Raising a lower bound with many small moment matrices: 8 electrons in 6 orbitals of the cation N[CH+]S with its N–C bond stretched to 1.45 Å

The cation CH₄NS⁺ (SMILES N[CH+]S), with its N–C bond stretched from 1.30 to 1.45 Å. Bond lengths in Å: C–S 1.68. We keep 8 electrons in 6 atom-centred combinations of RHF/cc-pVDZ orbitals, and freeze the other 24. They are 1 = sp(S), 2 = sp(N→C), 3 = sp(C→N), 4 = p(N), 5 = p(C), 6 = p(S).

Let a_p and b_p remove an up and a down electron from orbital p, and E_pq = a_p†a_q + b_p†b_q. Then H = Σ h_pq E_pq + ½ Σ (pq|rs) (E_pq E_rs − δ_qr E_ps) is defined by these rounded integrals, with h_pq = h_qp and (pq|rs) = (qp|rs) = (rs|pq). Any others are set to zero. That can drop small repulsion integrals, apart from their mean field, which we add to h. With that and the rounding, this H is only a model of the active space. Energies are in millihartree.
h11 = −3033, h22 = −3488, h33 = −3232, h44 = −3047, h55 = −2950, h66 = −2761, h12 = −9, h13 = 62, h23 = −479, h45 = −79, h46 = −4, h56 = −80
(11|11) = 594, (11|22) = 177, (11|33) = 236, (11|44) = 161, (11|55) = 250, (11|66) = 465, (22|22) = 942, (22|33) = 530, (22|44) = 692, (22|55) = 387, (22|66) = 201, (33|33) = 805, (33|44) = 401, (33|55) = 617, (33|66) = 266, (44|44) = 685, (44|55) = 322, (44|66) = 183, (55|55) = 627, (55|66) = 282, (66|66) = 486
(13|13) = 2, (16|16) = 80, (23|23) = 15, (24|24) = 70, (25|25) = 2, (34|34) = 4, (35|35) = 67, (36|36) = 2, (45|45) = 5, (56|56) = 4
(11|23) = −3, (11|45) = −4, (11|56) = −5, (22|12) = −6, (22|13) = 7, (22|23) = 8, (22|45) = −3, (22|46) = 8, (22|56) = −8, (33|12) = −3, (33|13) = 11, (33|23) = 21, (33|45) = −2, (33|56) = −14, (44|12) = −5, (44|13) = 4, (44|23) = −6, (44|45) = −8, (44|46) = 7, (44|56) = −5, (55|12) = −3, (55|13) = 4, (55|45) = −12, (55|56) = −7, (66|13) = −6, (66|23) = −2, (66|45) = −4, (66|56) = 3
(13|56) = −2, (15|16) = −6, (15|35) = −2, (16|24) = 2, (16|35) = 3, (16|36) = −5, (23|45) = 6, (24|25) = 4, (24|34) = 5, (24|35) = 18, (24|36) = −2, (25|34) = 2, (25|35) = 2, (34|35) = 9, (35|36) = −7

E₀ is the lowest energy of this finite-basis H for 8 electrons with total spin 0. ⟨H⟩ is linear in the moments γ_pq = ⟨E_pq⟩ and Γ(pq|rs) = ⟨E_pq E_rs⟩ − δ_qr γ_ps, the spin-free one- and two-electron reduced density matrices (RDMs). As H is real, we can take the state to be real, with γ_pq = γ_qp and Γ(pq|rs) = Γ(rs|pq) = Γ(qp|sr). Minimizing ⟨H⟩ over all values of the moments that meet a chosen set of necessary conditions is a semidefinite program, and gives a lower bound (the variational 2-RDM method, or bootstrap).

Our operators are the excitations E_pq, the triplet excitations M_pq = √6 b_p†a_q, the singlet pairs S_pq = b_q a_p + b_p a_q, the triplet pairs T_pq = √6 a_q a_p, the hole pairs S† and T†, and c_p = √2 a_p and c†. The square roots only clear fractions. Averaging a state over all directions of its spin leaves γ and Γ unchanged, so we always do so, for trial states too. Then γ and Γ determine the averages of our operators' products. Normal ordering gives
⟨E_pq†E_rs⟩ = δ_pr γ_qs + Γ(qp|rs)
⟨S_pq†S_rs⟩ = Γ(pr|qs) + Γ(ps|qr)

The N-representability conditions that we impose are:
- Sum rules, two for the number of electrons and one for the total spin: Σ γ_pp = 8, Σ_r Γ(pq|rr) = 7γ_pq and Σ_r Γ(pr|rq) = −2γ_pq.
- Box bounds: 0 ≤ γ_pp ≤ 2, 0 ≤ Γ(pp|qq) ≤ 4, and any other γ is within ±1 and Γ within ±2.
- ⟨A†A⟩ ≥ 0 for each single operator A above.
- The square O†O has ⟨O†O⟩ ≥ 0 for every real combination O of the operators in a chosen basis, so that their moment matrix ⟨A†B⟩ is positive semidefinite. It has a block for each type of operator, and the constant 1 counts as type E. Complete blocks give the P (S, T), Q (S†, T†) and G (E, M) conditions.

This H is small enough to diagonalize, so we do that first. To make a trial state, we take the main kets of the exact lowest state, and optimize and round their amplitudes. This trial state, which we don't normalize, gives an upper bound. In its kets, pq creates the singlet pair a_p†b_q† + a_q†b_p†, and pp creates a_p†b_p†.
ψ = 200|11 23 44 66⟩ + 172|11 33 44 66⟩ + 166|11 22 44 66⟩ + 155|11 22 45 66⟩ + 140|11 23 45 66⟩ + 113|11 23 44 56⟩ + 100|11 22 44 56⟩ + 87|11 33 44 56⟩ + 82|11 33 45 66⟩ − 76|11 22 46 55⟩ − 62|11 23 46 55⟩ + 57|11 22 55 66⟩ + 36|11 23 55 66⟩ − 34|11 33 46 55⟩ + 31|11 23 44 55⟩ + 30|11 22 44 55⟩ + 22|11 33 44 55⟩ + 21|12 33 44 66⟩ − 18|13 22 44 66⟩ + 17|11 33 55 66⟩ − 17|13 22 45 66⟩ + 14|12 33 45 66⟩ + 12|11 24 35 66⟩ − 10|11 22 33 66⟩ + 9|12 33 44 56⟩ − 9|13 22 44 56⟩ − 7|11 44 55 66⟩ + 6|13 22 46 55⟩ − 6|13 22 55 66⟩ − 5|12 33 46 55⟩ − 4|11 22 33 56⟩ + 4|11 26 35 44⟩ + 4|12 33 55 66⟩ − 3|11 24 36 55⟩ − 2|13 22 44 55⟩
Its energy is U ≈ −16261.957, and its correlation energy, counted from the determinant of its most occupied natural orbitals, is 52. The orbitals hold 1.99, 1.13, 0.88, 1.55, 0.75 and 1.70 electrons. By the gap we mean U minus the lower bound, and by a gain or loss a rise or fall of the lower bound. We also solve with complete blocks beforehand, and use that bound and E₀ to judge our progress and decide when to stop.

We start with these operators in the basis:
Complete blocks: M, S†, T, T†
The bound is then −16372.1.

Small matrices are cheaper than large ones, so instead of enlarging that basis we now choose small sets of operators of one type, and require each set's own moment matrix to be positive semidefinite. Sets may overlap. A step can start a new set, extend one, or merge two, and its cost is the number of new entries below the diagonal. At each step we look for moves that would rule out the current minimizer, and shortlist them by cheap estimates that use ψ. We try each candidate by solving again, and keep the one that gains most for its cost. Those that we show or work through are picked afterwards: the best of each sort of move, and a random sample of the others. Choices are made before rounding, and ties or very near ties are broken arbitrarily. Gains, losses and computed bounds follow from the rounded gaps, so a very small gain or loss shows as zero. Moments, matrix entries, weights and other diagnostics are each rounded from unrounded values, so they can disagree in the last digits, or show as zero when small. Numbers are computed in floating point unless they are called proved. Proved bounds are rounded outwards, and the windows between them come from the printed numbers, as do percentages. By the minimizer we mean the optimal moments, taken near their analytic centre if they aren't unique.

Steps 1 to 8, showing only what we keep:
step | gap | choice | cost | gain
1 | 110.1 | start {E22, E45, E55} | 3 | 37.5
2 | 72.6 | add E32 to {E22, E45, E55} | 3 | 17.1
3 | 55.5 | add E66 to {E22, E32, E45, E55} | 4 | 26.5
4 | 28.97 | add E23 to {E22, E32, E45, E55, E66} | 5 | 10.80
5 | 18.17 | add E33 to {E22, E23, E32, E45, E55, E66} | 6 | 8.65
6 | 9.52 | add E44 to {E22, E23, E32, E33, E45, E55, E66} | 7 | 1.82
7 | 7.70 | add E54 to {E22, E23, E32, E33, E44, E45, E55, E66} | 8 | 0.42
8 | 7.28 | add E64 to {E22, E23, E32, E33, E44, E45, E54, E55, E66} | 9 | 0.56

The dual solution is a certificate: it writes ⟨H⟩ as the bound plus nonnegative terms, such as weighted squares. A term's slack is its value in ψ, so the slacks add up to the gap and show where the bound, or ψ, falls short. In a tight certificate, an operator's square can therefore have a large weight only if the operator nearly annihilates ψ. A certificate's split into squares isn't unique, so squares that we quote in different places can come from different splits.

Step 9. The gap is 6.72. We try 12 candidates, and show 4.
Slack in each block or other part of the certificate, leaving out any that rounds to zero: E 1.1, M 2.9, S† 1.4, T† 1.3.
Terms with most slack, taking at most one from each block: the square of M45 + 0.91 M44 + 0.59 M32 + 0.58 M23 + … with weight 16 has 1.1; the square of E22 − 0.68 E23 − 0.62 E33 − 0.59 E55 + … with weight 169 has 0.8.
The off-diagonal moments that lower the minimizer's energy most, relative to ψ, are Γ(35|53) = −0.358 (−0.324 in ψ; coefficient 67 in ⟨H⟩, counting every term with this moment), Γ(35|35) = −0.039 (−0.009 in ψ; coefficient 67 in ⟨H⟩), Γ(24|24) = −0.032 (−0.014 in ψ; coefficient 70 in ⟨H⟩) and Γ(24|42) = −0.885 (−0.870 in ψ; coefficient 70 in ⟨H⟩).
The minimizer has Γ(35|53) = −0.358 (−0.324 in ψ; coefficient 67 in ⟨H⟩) and Γ(34|53) = −0.322 (−0.307 in ψ; coefficient 18 in ⟨H⟩). For A = E53, B = E43 and C = E52,
⟨A†A⟩ = γ33 + Γ(35|53) = 0.5236
⟨A†B⟩ = Γ(34|53) = −0.3224, ⟨B†B⟩ = γ33 + Γ(34|43) = 0.214
⟨A†C⟩ = γ23 + Γ(25|53) = 0.581, ⟨B†C⟩ = Γ(25|43) = −0.313, ⟨C†C⟩ = γ22 + Γ(25|52) = 0.725
So O = A + 0.9B − 0.4C has ⟨O†O⟩ = −0.0068, against 0.0091 in ψ.
candidate | a violated O | ⟨O†O⟩ | in ψ | cost | gain
add E31 to {E22, E23, E32, E33, E44, E45, E54, E55, E64, E66} | E22 + E33 − 0.5 E44 − 0.5 E55 − 0.5 E66 + 0.1 E31 | −0.0016 | 0.0044 | 10 | 0.00
add E46 to {E22, E23, E32, E33, E44, E45, E54, E55, E64, E66} | (no short one found with round coefficients and a sizeable violation) | – | – | 10 | 0.14
add E65 to {E22, E23, E32, E33, E44, E45, E54, E55, E64, E66} | E65 + 0.46 E22 − 0.46 E45 − 0.38 E66 − 0.25 E23 + 0.1 E32 | −0.0032 | 0.0058 | 10 | 0.09
start {E43, E52, E53} | E53 + 0.9 E43 − 0.4 E52 | −0.0068 | 0.0091 | 3 | 0.12
We start {E43, E52, E53}.

Step 10. The gap is 6.60. We try 18 candidates, and show 7.
candidate | a violated O | ⟨O†O⟩ | in ψ | cost | gain
add E13 to {E22, E23, E32, E33, E44, E45, E54, E55, E64, E66} | E13 − 0.38 E22 + 0.27 E23 + 0.18 E66 + 0.15 E55 − 0.14 E32 | −0.0014 | 0.0010 | 10 | 0.07
add E21 to {E22, E23, E32, E33, E44, E45, E54, E55, E64, E66} | E22 + E33 − 0.5 E44 − 0.5 E55 − 0.5 E66 − 0.1 E21 | −0.0017 | 0.0049 | 10 | 0.09
add E65 to {E22, E23, E32, E33, E44, E45, E54, E55, E64, E66} | E65 − 0.5 E45 + 0.48 E22 − 0.38 E66 − 0.26 E23 + 0.1 E32 | −0.0034 | 0.0066 | 10 | 0.10
add E14 to {E43, E52, E53} | E53 + 0.9 E43 + 0.6 E14 − 0.4 E52 | −0.0043 | 0.0092 | 3 | 0.17
add E24 to {E43, E52, E53} | E53 + 0.9 E43 − 0.4 E52 − 0.1 E24 | −0.0042 | 0.011 | 3 | 0.20
add E42 to {E43, E52, E53} | E42 − 0.8 E43 + 0.2 E52 | −0.0059 | 0.0058 | 3 | 0.18
start {E42, E43, E52} | E42 − 0.8 E43 + 0.2 E52 | −0.0059 | 0.0058 | 3 | 0.13
We add E24 to {E43, E52, E53}.

Step 11. The gap is 6.40. We try 18 candidates, and show 7.
candidate | a violated O | ⟨O†O⟩ | in ψ | cost | gain
add E11 to {E22, E23, E32, E33, E44, E45, E54, E55, E64, E66} | E22 + E33 − 0.93 E44 − 0.93 E66 − 0.9 E55 + 0.86 E11 | −0.0067 | 0.0079 | 10 | 0.04
add E12 to {E22, E23, E32, E33, E44, E45, E54, E55, E64, E66} | E12 + 0.3 E22 − 0.15 E23 − 0.14 E66 − 0.09 E55 | −0.00036 | 0.0013 | 10 | 0.09
add E35 to {E24, E43, E52, E53} | E53 + 0.9 E43 − 0.4 E52 + 0.06 E35 − 0.04 E24 | −0.00075 | 0.010 | 4 | 0.03
add E41 to {E24, E43, E52, E53} | E53 + 0.9 E43 − 0.4 E52 − 0.1 E41 − 0.07 E24 | −0.0022 | 0.0083 | 4 | 0.14
add E42 to {E24, E43, E52, E53} | E42 − 0.8 E43 + 0.2 E52 | −0.0067 | 0.0058 | 4 | 0.31
add E62 to {E24, E43, E52, E53} | E43 + 0.95 E53 − 0.53 E52 − 0.5 E62 − 0.08 E24 | −0.0012 | 0.013 | 4 | 0.01
start {E42, E43, E52} | E42 − 0.8 E43 + 0.2 E52 | −0.0067 | 0.0058 | 3 | 0.13
We add E42 to {E24, E43, E52, E53}.

Step 12. The gap is 6.09. We try 18 candidates, and show 7.
candidate | a violated O | ⟨O†O⟩ | in ψ | cost | gain
add the constant to {E22, E23, E32, E33, E44, E45, E54, E55, E64, E66} | E44 + E55 + E66 − 0.43 E22 − 0.43 E33 − 3.14 | −0.0032 | 0.0058 | 10 | 0.10
add E11 to {E22, E23, E32, E33, E44, E45, E54, E55, E64, E66} | E22 + E33 − 0.9 E44 − 0.9 E55 − 0.9 E66 + 0.8 E11 | −0.0090 | 0.0070 | 10 | 0.10
add E12 to {E22, E23, E32, E33, E44, E45, E54, E55, E64, E66} | E12 + 0.34 E22 − 0.18 E23 − 0.14 E66 − 0.1 E55 | −0.0013 | 0.0012 | 10 | 0.12
add E13 to {E22, E23, E32, E33, E44, E45, E54, E55, E64, E66} | E13 − 0.5 E22 + 0.32 E23 + 0.22 E66 + 0.2 E55 − 0.17 E32 | −0.0030 | 0.0022 | 10 | 0.16
add E51 to {E24, E42, E43, E52, E53} | E42 + E53 − 0.24 E52 + 0.1 E51 | −0.013 | 0.0050 | 5 | 0.45
add E62 to {E24, E42, E43, E52, E53} | E42 − 0.9 E43 + 0.5 E62 + 0.37 E52 + 0.07 E24 | −0.0019 | 0.0079 | 5 | 0.02
start {E42, E51, E53} | E42 + 0.7 E53 + 0.1 E51 | −0.0053 | 0.0089 | 3 | 0.17
We add E51 to {E24, E42, E43, E52, E53}.

Step 13. The gap is 5.64. We try 18 candidates, and show 6.
candidate | a violated O | ⟨O†O⟩ | in ψ | cost | gain
add the constant to {E22, E23, E32, E33, E44, E45, E54, E55, E64, E66} | E44 + E55 + E66 − 0.85 E22 − 0.85 E33 − 2.3 | −0.0067 | 0.014 | 10 | 0.27
add E12 to {E22, E23, E32, E33, E44, E45, E54, E55, E64, E66} | E12 + 0.37 E22 − 0.2 E23 − 0.14 E66 − 0.12 E55 | −0.0022 | 0.0014 | 10 | 0.17
add E13 to {E22, E23, E32, E33, E44, E45, E54, E55, E64, E66} | E13 − 0.6 E22 + 0.4 E23 + 0.25 E66 + 0.24 E55 − 0.2 E32 | −0.0057 | 0.0026 | 10 | 0.23
add E65 to {E22, E23, E32, E33, E44, E45, E54, E55, E64, E66} | E65 + 0.56 E22 − 0.43 E45 − 0.4 E66 − 0.34 E23 + 0.1 E32 | −0.0076 | 0.0079 | 10 | 0.22
add E34 to {E24, E42, E43, E51, E52, E53} | E53 + 0.9 E43 − 0.4 E52 − 0.26 E24 − 0.17 E34 + 0.04 E51 | −0.0015 | 0.0082 | 6 | 0.11
start {E25, E35, E42} | E25 + 0.9 E35 − 0.2 E42 | −0.0031 | 0.022 | 3 | 0.03
We add the constant to {E22, E23, E32, E33, E44, E45, E54, E55, E64, E66}.

Step 14. The gap is 5.37. We try 18 candidates, and show 5.
candidate | a violated O | ⟨O†O⟩ | in ψ | cost | gain
add E26 to {E24, E42, E43, E51, E52, E53} | E43 + 0.64 E53 − 0.57 E42 − 0.4 E52 − 0.1 E24 − 0.04 E26 | −0.0011 | 0.0052 | 6 | 0.06
add E34 to {E24, E42, E43, E51, E52, E53} | E53 + 0.9 E43 − 0.4 E52 − 0.3 E24 − 0.2 E34 + 0.05 E51 | −0.0019 | 0.0092 | 6 | 0.14
add E12 to {1, E22, E23, E32, E33, E44, E45, E54, E55, E64, E66} | E12 + 0.33 E22 − 0.17 E23 − 0.14 E66 − 0.1 E55 | −0.0012 | 0.0012 | 11 | 0.12
add E13 to {1, E22, E23, E32, E33, E44, E45, E54, E55, E64, E66} | E13 − 0.48 E22 + 0.33 E23 + 0.2 E55 + 0.2 E66 − 0.17 E32 | −0.0029 | 0.0016 | 11 | 0.14
add E65 to {1, E22, E23, E32, E33, E44, E45, E54, E55, E64, E66} | E65 + 0.56 E22 − 0.4 E45 − 0.4 E66 − 0.35 E23 + 0.1 E32 | −0.0066 | 0.0088 | 11 | 0.13
We add E34 to {E24, E42, E43, E51, E52, E53}.

Step 15. The gap is 5.23. We try 18 candidates, and show 7.
The minimizer has Γ(23|23) = 0.3826 (0.393 in ψ; coefficient 15 in ⟨H⟩), Γ(33|33) = 0.3125 (0.319 in ψ), Γ(22|22) = 0.5640, Γ(22|23) = 0.5541, Γ(22|33) = 0.5898, Γ(23|32) = 0.5463 and Γ(23|33) = 0.4123. For O = S23 − 0.7 S33 − 0.5 S22,
⟨O†O⟩ = [Γ(22|33) + Γ(23|32)] + 0.98Γ(33|33) + 0.5Γ(22|22) − 2.8Γ(23|33) − 2Γ(22|23) + 1.4Γ(23|23) = 1.1361 + 0.3063 + 0.2820 − 1.1544 − 1.1082 + 0.5356 = −0.0026, against 0.0031 in ψ.
candidate | a violated O | ⟨O†O⟩ | in ψ | cost | gain
add E13 to {1, E22, E23, E32, E33, E44, E45, E54, E55, E64, E66} | E13 − 0.5 E22 + 0.33 E23 + 0.21 E66 + 0.2 E55 − 0.17 E32 | −0.0027 | 0.0020 | 11 | 0.14
add E31 to {1, E22, E23, E32, E33, E44, E45, E54, E55, E64, E66} | (no short one found with round coefficients and a sizeable violation) | – | – | 11 | 0.03
add E46 to {1, E22, E23, E32, E33, E44, E45, E54, E55, E64, E66} | (no short one found with round coefficients and a sizeable violation) | – | – | 11 | 0.21
add E26 to {E24, E34, E42, E43, E51, E52, E53} | E42 − 0.8 E43 + 0.2 E52 + 0.08 E24 + 0.06 E51 + 0.04 E26 | −0.00082 | 0.0039 | 7 | 0.08
add E35 to {E24, E34, E42, E43, E51, E52, E53} | E43 − 0.62 E42 + 0.6 E53 − 0.4 E52 + 0.1 E35 − 0.04 E24 | −0.00082 | 0.0062 | 7 | 0.07
add E63 to {E24, E34, E42, E43, E51, E52, E53} | E43 + E53 + 0.9 E63 − 0.8 E42 − 0.45 E52 − 0.1 E24 | −0.0036 | 0.012 | 7 | 0.04
start {S22, S23, S33} | S23 − 0.7 S33 − 0.5 S22 | −0.0026 | 0.0031 | 3 | 0.03
We add E46 to {1, E22, E23, E32, E33, E44, E45, E54, E55, E64, E66}.

Step 16. The gap is 5.02. We try 17 candidates, and show 7.
Slack by part: E 1.7, M 1.7, S† 0.9, T† 0.7.
Terms with most slack: the square of M53 − 0.9 M35 − 0.9 M52 − 0.81 M24 + … with weight 7.9 has 0.9; the square of E22 + 0.67 E44 − 0.65 E23 − 1.14 + … with weight 183 has 0.7; the square of S23† + 0.77 S44† + 0.69 S22† + 0.67 S56† + … with weight 33 has 0.5.
Off the diagonal, the energy is lowered most by Γ(35|35) = −0.040 (−0.009 in ψ; coefficient 67 in ⟨H⟩), Γ(24|24) = −0.030 (−0.014 in ψ; coefficient 70 in ⟨H⟩) and Γ(35|53) = −0.341 (−0.324 in ψ; coefficient 67 in ⟨H⟩).
The minimizer has Γ(13|66) = −0.213 (−0.195 in ψ; coefficient −12 in ⟨H⟩) and Γ(12|66) = 0.186 (0.167 in ψ; coefficient 0 in ⟨H⟩). For A = E13, B = E12 and C = E66,
⟨A†A⟩ = γ33 + Γ(13|31) = 0.01970
⟨A†B⟩ = γ23 + Γ(12|31) = −0.00621, ⟨B†B⟩ = γ22 + Γ(12|21) = 0.01913
⟨A†C⟩ = Γ(13|66) = −0.2129, ⟨B†C⟩ = Γ(12|66) = 0.1856, ⟨C†C⟩ = γ66 + Γ(66|66) = 3.095
So O = A − 0.8B + 0.12C has ⟨O†O⟩ = −0.00028, against 0.0025 in ψ.
candidate | a violated O | ⟨O†O⟩ | in ψ | cost | gain
add E14 to {E24, E34, E42, E43, E51, E52, E53} | E14 + 0.6 E43 + 0.41 E53 − 0.3 E42 − 0.25 E52 − 0.06 E34 | −0.00087 | 0.0011 | 7 | 0.07
add E26 to {E24, E34, E42, E43, E51, E52, E53} | E42 − 0.8 E43 + 0.2 E52 + 0.08 E24 + 0.06 E51 + 0.03 E26 | −0.00068 | 0.0035 | 7 | 0.07
add E35 to {E24, E34, E42, E43, E51, E52, E53} | E43 − 0.62 E42 + 0.6 E53 − 0.4 E52 + 0.07 E35 − 0.05 E24 | −0.00064 | 0.0047 | 7 | 0.06
add E63 to {E24, E34, E42, E43, E51, E52, E53} | E43 + 0.94 E53 − 0.9 E42 + 0.9 E63 − 0.46 E52 − 0.1 E24 | −0.0024 | 0.012 | 7 | 0.03
add E21 to {1, E22, E23, E32, E33, E44, E45, E46, E54, E55, E64, E66} | (no short one found with round coefficients and a sizeable violation) | – | – | 12 | 0.09
add E56 to {1, E22, E23, E32, E33, E44, E45, E46, E54, E55, E64, E66} | E22 − 0.83 E23 − 0.7 E33 + 0.59 E32 − 0.5 E55 + 0.18 E56 | −0.0040 | 0.0060 | 12 | 0.43
start {E12, E13, E66} | E13 − 0.8 E12 + 0.12 E66 | −0.00028 | 0.0025 | 3 | 0.01
We add E56 to {1, E22, E23, E32, E33, E44, E45, E46, E54, E55, E64, E66}.

Step 17. The gap is 4.59. We try 16 candidates, and show 6.
The minimizer has Γ(13|66) = −0.213 (−0.195 in ψ; coefficient −12 in ⟨H⟩) and Γ(12|66) = 0.186 (0.167 in ψ; coefficient 0 in ⟨H⟩). For A = E13, B = E12 and C = E66,
⟨A†A⟩ = γ33 + Γ(13|31) = 0.01964
⟨A†B⟩ = γ23 + Γ(12|31) = −0.00622, ⟨B†B⟩ = γ22 + Γ(12|21) = 0.01914
⟨A†C⟩ = Γ(13|66) = −0.2128, ⟨B†C⟩ = Γ(12|66) = 0.1859, ⟨C†C⟩ = γ66 + Γ(66|66) = 3.104
So O = A − 0.8B + 0.12C has ⟨O†O⟩ = −0.00023, against 0.0025 in ψ.
candidate | a violated O | ⟨O†O⟩ | in ψ | cost | gain
add E14 to {E24, E34, E42, E43, E51, E52, E53} | E42 − 0.8 E43 − 0.6 E14 + 0.2 E52 + 0.06 E51 | −0.00065 | 0.0028 | 7 | 0.05
add E16 to {E24, E34, E42, E43, E51, E52, E53} | E42 − 0.8 E43 − 0.2 E16 + 0.2 E52 + 0.08 E24 + 0.06 E51 | −0.00063 | 0.0034 | 7 | 0.07
add E26 to {E24, E34, E42, E43, E51, E52, E53} | E42 − 0.8 E43 + 0.2 E52 + 0.08 E24 + 0.06 E51 + 0.03 E26 | −0.00071 | 0.0035 | 7 | 0.08
add E12 to {1, E22, E23, E32, E33, E44, E45, E46, E54, E55, E56, E64, E66} | E12 + 0.32 E22 − 0.17 E23 − 0.13 E66 − 0.1 E55 | −0.0010 | 0.00086 | 13 | 0.15
add E65 to {1, E22, E23, E32, E33, E44, E45, E46, E54, E55, E56, E64, E66} | E65 − 0.5 E66 + 0.44 E22 + 0.42 E33 − 0.32 E45 − 0.26 E44 | −0.00091 | 0.0053 | 13 | 0.15
start {E12, E13, E66} | E13 − 0.8 E12 + 0.12 E66 | −0.00023 | 0.0025 | 3 | 0.00
We add E26 to {E24, E34, E42, E43, E51, E52, E53}.

Step 18. The gap is 4.51. We try 16 candidates, and show 7.
The minimizer has Γ(13|66) = −0.213 (−0.195 in ψ; coefficient −12 in ⟨H⟩) and Γ(12|66) = 0.186 (0.167 in ψ; coefficient 0 in ⟨H⟩). For A = E13, B = E12 and C = E66,
⟨A†A⟩ = γ33 + Γ(13|31) = 0.01973
⟨A†B⟩ = γ23 + Γ(12|31) = −0.00625, ⟨B†B⟩ = γ22 + Γ(12|21) = 0.01913
⟨A†C⟩ = Γ(13|66) = −0.21305, ⟨B†C⟩ = Γ(12|66) = 0.1860, ⟨C†C⟩ = γ66 + Γ(66|66) = 3.105
So O = A − 0.8B + 0.12C has ⟨O†O⟩ = −0.00016, against 0.0025 in ψ.
candidate | a violated O | ⟨O†O⟩ | in ψ | cost | gain
add E31 to {1, E22, E23, E32, E33, E44, E45, E46, E54, E55, E56, E64, E66} | (no short one found with round coefficients and a sizeable violation) | – | – | 13 | 0.02
add E14 to {E24, E26, E34, E42, E43, E51, E52, E53} | E14 + 0.5 E43 + 0.36 E53 − 0.23 E42 − 0.2 E52 − 0.07 E34 | −0.00064 | 0.0010 | 8 | 0.05
add E25 to {E24, E26, E34, E42, E43, E51, E52, E53} | E24 − 0.7 E25 + 0.5 E34 + 0.5 E42 − 0.5 E43 + 0.4 E26 | −0.0075 | 0.012 | 8 | 0.35
add E36 to {E24, E26, E34, E42, E43, E51, E52, E53} | (no short one found with round coefficients and a sizeable violation) | – | – | 8 | 0.08
add E61 to {E24, E26, E34, E42, E43, E51, E52, E53} | E42 − 0.8 E43 + 0.19 E52 − 0.12 E61 + 0.08 E24 + 0.03 E26 | −0.00025 | 0.0035 | 8 | 0.02
add E62 to {E24, E26, E34, E42, E43, E51, E52, E53} | E42 + 0.7 E53 + 0.4 E62 − 0.3 E43 + 0.1 E51 − 0.03 E34 | −0.00087 | 0.0033 | 8 | 0.06
start {E12, E13, E66} | E13 − 0.8 E12 + 0.12 E66 | −0.00016 | 0.0025 | 3 | 0.00
We add E25 to {E24, E26, E34, E42, E43, E51, E52, E53}.

Step 19. The gap is 4.16. We try 14 candidates, and show 4.
candidate | a violated O | ⟨O†O⟩ | in ψ | cost | gain
add E12 to {1, E22, E23, E32, E33, E44, E45, E46, E54, E55, E56, E64, E66} | E12 + 0.3 E22 − 0.16 E23 − 0.13 E66 − 0.1 E55 | −0.00080 | 0.0010 | 13 | 0.11
add E16 to {E24, E25, E26, E34, E42, E43, E51, E52, E53} | (no short one found with round coefficients and a sizeable violation) | – | – | 9 | 0.00
add E35 to {E24, E25, E26, E34, E42, E43, E51, E52, E53} | E43 + 0.8 E25 + 0.8 E35 − 0.8 E42 + 0.65 E53 − 0.5 E52 | −0.0058 | 0.016 | 9 | 0.16
add E63 to {E24, E25, E26, E34, E42, E43, E51, E52, E53} | (no short one found with round coefficients and a sizeable violation) | – | – | 9 | 0.00
We add E35 to {E24, E25, E26, E34, E42, E43, E51, E52, E53}.

Step 20. The gap is 4.00. We try 13 candidates, and show 6.
candidate | a violated O | ⟨O†O⟩ | in ψ | cost | gain
add E13 to {1, E22, E23, E32, E33, E44, E45, E46, E54, E55, E56, E64, E66} | E13 − 0.43 E22 + 0.3 E23 + 0.2 E66 + 0.17 E55 − 0.15 E32 | −0.0022 | 0.0016 | 13 | 0.10
add E16 to {E24, E25, E26, E34, E35, E42, E43, E51, E52, E53} | (no short one found with round coefficients and a sizeable violation) | – | – | 10 | 0.05
add E36 to {E24, E25, E26, E34, E35, E42, E43, E51, E52, E53} | E35 + 0.9 E25 − 0.5 E36 − 0.41 E26 − 0.16 E34 − 0.15 E42 | −0.0062 | 0.0063 | 10 | 0.55
add E61 to {E24, E25, E26, E34, E35, E42, E43, E51, E52, E53} | (no short one found with round coefficients and a sizeable violation) | – | – | 10 | 0.02
add E62 to {E24, E25, E26, E34, E35, E42, E43, E51, E52, E53} | E42 + 0.65 E53 − 0.36 E43 + 0.31 E62 + 0.09 E51 − 0.03 E34 | −0.00024 | 0.0023 | 10 | 0.08
add E63 to {E24, E25, E26, E34, E35, E42, E43, E51, E52, E53} | (no short one found with round coefficients and a sizeable violation) | – | – | 10 | 0.01
We add E36 to {E24, E25, E26, E34, E35, E42, E43, E51, E52, E53}.

Step 21. The gap is 3.45. We try 13 candidates, and show 7.
Terms with most slack: the square of E22 − 0.71 E23 − 0.6 E33 + 0.53 E32 + … with weight 200 has 0.6; the square of E35 + 0.62 E24 + 0.56 E53 + 0.43 E25 + … with weight 63 has 0.5.
Off the diagonal, the energy is lowered most by Γ(35|35) = −0.029 (−0.009 in ψ; coefficient 67 in ⟨H⟩), γ13 = −0.118 (−0.111 in ψ; coefficient 124 in ⟨H⟩), Γ(24|24) = −0.027 (−0.014 in ψ; coefficient 70 in ⟨H⟩) and γ56 = 0.6027 (0.6016 in ψ; coefficient −160 in ⟨H⟩).
candidate | a violated O | ⟨O†O⟩ | in ψ | cost | gain
add E13 to {1, E22, E23, E32, E33, E44, E45, E46, E54, E55, E56, E64, E66} | E13 − 0.4 E22 + 0.3 E23 + 0.18 E66 + 0.16 E55 − 0.14 E32 | −0.0015 | 0.0014 | 13 | 0.06
add E21 to {1, E22, E23, E32, E33, E44, E45, E46, E54, E55, E56, E64, E66} | (no short one found with round coefficients and a sizeable violation) | – | – | 13 | 0.13
add E31 to {1, E22, E23, E32, E33, E44, E45, E46, E54, E55, E56, E64, E66} | (no short one found with round coefficients and a sizeable violation) | – | – | 13 | 0.05
add E65 to {1, E22, E23, E32, E33, E44, E45, E46, E54, E55, E56, E64, E66} | (no short one found with round coefficients and a sizeable violation) | – | – | 13 | 0.19
add E16 to {E24, E25, E26, E34, E35, E36, E42, E43, E51, E52, E53} | (no short one found with round coefficients and a sizeable violation) | – | – | 11 | 0.01
add E41 to {E24, E25, E26, E34, E35, E36, E42, E43, E51, E52, E53} | (no short one found with round coefficients and a sizeable violation) | – | – | 11 | 0.04
start {S22, S23, S33} | S23 − 0.7 S33 − 0.5 S22 | −0.0049 | 0.0031 | 3 | 0.10
We start {S22, S23, S33}.

Step 22. The gap is 3.35. We try 18 candidates, and show 6.
candidate | a violated O | ⟨O†O⟩ | in ψ | cost | gain
add E14 to {E24, E25, E26, E34, E35, E36, E42, E43, E51, E52, E53} | E14 + 0.54 E53 + 0.44 E43 − 0.26 E52 − 0.07 E34 + 0.03 E51 | −0.00047 | 0.00090 | 11 | 0.04
add E61 to {E24, E25, E26, E34, E35, E36, E42, E43, E51, E52, E53} | (no short one found with round coefficients and a sizeable violation) | – | – | 11 | 0.01
add E63 to {E24, E25, E26, E34, E35, E36, E42, E43, E51, E52, E53} | E42 − 0.62 E43 + 0.5 E53 + 0.31 E63 + 0.08 E51 − 0.04 E34 | −0.00020 | 0.0021 | 11 | 0.02
add S44 to {S22, S23, S33} | S23 − 0.7 S33 − 0.5 S22 − 0.05 S44 | −0.0057 | 0.0029 | 3 | 0.19
add S45 to {S22, S23, S33} | S23 − 0.7 S33 − 0.5 S22 − 0.06 S45 | −0.0030 | 0.0026 | 3 | 0.10
add S46 to {S22, S23, S33} | S23 − 0.67 S33 − 0.53 S22 + 0.006 S46 | −0.000051 | 0.0032 | 3 | 0.00
We add S44 to {S22, S23, S33}.

We stop here to keep the program small. We end with 3 sets and 139 entries, for which the bound is −16265.12 and the gap is 3.16:
set | loss if removed
1, E22, E23, E32, E33, E44, E45, E46, E54, E55, E56, E64, E66 | 106.9
E24, E25, E26, E34, E35, E36, E42, E43, E51, E52, E53 | 3.03
S22, S23, S33, S44 | 0.29
Merging all the sets of each type would take 282 entries and leave a gap of 3.16.

Completing every block, which gives all of P, Q and G, would leave a gap of 1.691. Adding the T1 and T2 conditions as well, ⟨O†O + OO†⟩ ≥ 0 for every cubic O, would leave 0.388.

The sum-of-squares certificate for the conditions that we chose, rounded to rational numbers and verified in exact arithmetic, proves E₀ ≥ −16265.13. These are some of its main squares:
weight | operator | slack
215 | E22 − 0.73 E23 − 0.63 E33 − 0.7 + … | 0.57
95 | E53 + 0.47 E35 − 0.44 E52 + 0.43 E43 + … | 0.34
47 | S23† + 0.68 S22† + 0.48 S33† + 0.26 S13† + … | 0.07
46 | S23 − 0.67 S33 − 0.53 S22 − 0.04 S44 | 0.09
42 | M45 + 0.53 M23 − 0.44 M22 + 0.39 M66 + … | 0.23
9.3 | M33 + 0.86 M23 − 0.84 M32 − 0.57 M66 + … | 0.07
The operator E22 − 1.1 E23 takes an electron from the antibonding combination of sp(N→C) and sp(C→N), φ2 − 1.1φ3 (where φ_p is orbital p), which holds only 0.04 electrons. So its square averages to only 0.088 in ψ, against 1.7 for E22 alone.
The operator E53 − 0.9 E52 takes an electron from the antibonding combination of sp(C→N) and sp(N→C), φ3 − 0.9φ2, which holds only 0.04 electrons. So its square averages to only 0.048 in ψ, against 0.56 for E53 alone.
The operator S23† + 0.9 S33† puts an electron into the bonding combination of sp(N→C) and sp(C→N), φ2 + 0.9φ3, which already holds 1.98 electrons. So its square averages to only 0.040 in ψ, against 1.1 for S23† alone.

With the trial state, we have proved −16265.13 ≤ E₀ ≤ −16261.95, a window of 3.18, or 6.1% of ψ's correlation energy. Our earlier diagonalization gave E₀ ≈ −16262.26, so the lower bound is off by 2.87 and the upper by 0.31.